Exactly solvable pieces for the spin-1/2 Heisenberg model on a five-coordinated tetragonal net, J = (1/2, 1, 1)

Spins 1/2 sit on an infinite five-coordinated tetragonal net. Its 3D cell has eight sites (A1 to A8), and A4(1,0,0) is A4 shifted by (1,0,0) cells. Each cell's 20 bonds form three symmetry classes:
class 1, J₁ = 1/2: A1–A4(1,0,0), A1–A7, A2–A3, A2–A6(0,0,−1), A3–A5, A4–A8(−1,0,−1), A5–A6, A7–A8 (making chains)
class 2, J₂ = 1: A1–A3(0,−1,0), A1–A3(1,−1,0), A2–A4, A2–A4(0,1,0), A5–A7, A5–A7(0,1,0), A6–A8, A6–A8(−1,0,0) (making chains)
class 3, J₃ = 1: A1–A2, A3–A7(−1,0,0), A4–A6(−1,−1,−1), A5–A8(−1,1,0) (making dimers)
H = Σ J Sᵢ·Sⱼ counts each bond once, with ħ = 1. Bound the ground-state energy per site, e.

Decimal bounds are rounded outwards (lower ones down, upper ones up). Gaps and percentages come from the printed numbers.

Let cₖ be the mean of ⟨S·S⟩ over class k. The classes have 1, 1 and 1/2 bonds per site, so e = (1/2)c₁ + c₂ + (1/2)c₃. An operator inequality on a small piece, averaged over its symmetry copies, constrains c₁, c₂ and c₃ in any state. Minimizing e under such constraints gives a lower bound. A piece's sites are numbered as listed, and a sum of spins shares its letter with its quantum number.

Single bonds allow −3/4 ≤ c₁, c₂, c₃ ≤ 1/4, so e ≥ −3/2, with the optimum c = (−3/4, −3/4, −3/4).

Stars.
(a) On the four-arm star {A1, A2, A7, A3(0,−1,0), A3(1,−1,0)}, K = S₂+S₃+S₄+S₅ and T = S₁+K give S₁·K = (1/2)T(T+1) − (1/2)K(K+1) − 3/8, with minimum −3/2 at (K, T) = (2, 3/2) (next −1 at (1, 1/2), then 0 at (0, 1/2)). Its bonds 1–3 (class 1), 1–4, 1–5 (class 2) and 1–2 (class 3) give c₁ + 2c₂ + c₃ ≥ −3/2, which the last optimum's −3 violates.
By (a), e = (1/2)(c₁ + 2c₂ + c₃) ≥ −3/4, now at c = (−1/4, −1/4, −3/4).

Complete multipartite pieces.
(b) On the square {A1, A5(0,−1,0), A7, A3(0,−1,0)} (opposite corners first), K = S₁+S₂, L = S₃+S₄ and T = K+L give K·L = (1/2)T(T+1) − (1/2)L(L+1) − (1/2)K(K+1), with minimum −2 at (K, L, T) = (1, 1, 0) (next −1 at (1, 1, 1)). Its bonds 1–3, 2–4 (class 1) and 1–4, 2–3 (class 2) give 2c₁ + 2c₂ ≥ −2, which the last optimum's −1 satisfies.
They gain nothing, as c = (−1/4, −1/4, −3/4) still satisfies the one inequality kept for these pieces.

Trial states give upper bounds.
Point the spins in a plane, with A1 at 0°, A2 at 140°, A3 at 300°, A4 at 265°, A5 at 35°, A6 at 235°, A7 at 160°, A8 at 65°, and turn them by 0°, 110° and 0° per cell along the three axes. Then c₁ = (1/8)cos 95° + (1/8)cos 160°, c₂ = (1/8)cos 125° + (1/8)cos 170° and c₃ = (1/4)cos 140°, so e ≤ −0.3547.
Put A2, A5 and A8 down and A1, A3, A4, A6 and A7 up, reversing with each step along the first axis. Then 6 of 8, 6 of 8 and 4 of 4 bonds are antiparallel, so c = (−1/8, −1/8, −1/4) and e ≤ −5/16 = −0.3125.
On each antiparallel bond of class 2 or 3, with i up and j down, now apply exp(−2iθ SˣᵢSʸⱼ), and write s = sin θ, u = cos θ. These gates commute, and a partner of spin S shortens a site's mean spin by u^(2S). Summing 2S over a site's partners gives m = 2 (A1, A3, A6, A8) and 3 (A2, A4, A5, A7). With g = uᵐ⁻¹, a gated bond's ⟨S·S⟩ is multiplied by gᵢgⱼ + s(gᵢ + gⱼ), and any other's by u^(2S) for each partner that its ends don't share:
  c₁ = −(1/8)u⁵
  c₂ = −(1/16)u² − (1/16)u⁴ − (1/8)su − (1/4)su²
  c₃ = −(1/4)u³ − (1/4)su − (1/4)su²
At s = 0.41, c ≈ (−0.0789, −0.2273, −0.3684) and e ≤ −0.4509.
Or isolate the bonds {A1, A3(0,−1,0)}, {A2, A4}, {A5, A7} and {A6, A8}, repeated in every cell. Rotation-averaged ground states make all other bonds vanish. So e ≤ (−4 × 3/4)/8 = −3/8 = −0.375.

Each row keeps the pieces above it, except in the last column. Gaps run from the exact fractions above to the −0.4509 of the gated state, relative to its magnitude.
pieces added | inequalities kept for these pieces (the strongest for each left side) | e ≥ | gap | e ≥ from these and single bonds
single bonds | 6 | −1.5000 | 233% | −1.5000
stars | 13 | −0.7500 | 66% | −0.7500
complete multipartite pieces | 1 | −0.7500 | 66% | −1.2500
The last column also rests on:
  for complete multipartite pieces, e = (1/2)c₂ + (1/2)c₃ + (1/4)(2c₁ + 2c₂) ≥ −3/8 − 3/8 − 1/2 = −5/4
Of the inequalities kept in all rows together, twelve aren't printed above, as no bound in the table needs them.

So −0.7500 ≤ e ≤ −0.4509.

Varying J₃ alone also uses:
  c₁ + 2c₂ ≥ −5/4, from equal weights on the three-arm star {A1, A7, A3(0,−1,0), A3(1,−1,0)}
The bound is then a broken line:
J₃ | optimal c | e ≥
0 to 1 | (−1/4, −1/2, −1/4) | −5/8 − (1/8)J₃
1 to 2 | (−1/4, −1/4, −3/4) | −3/8 − (3/8)J₃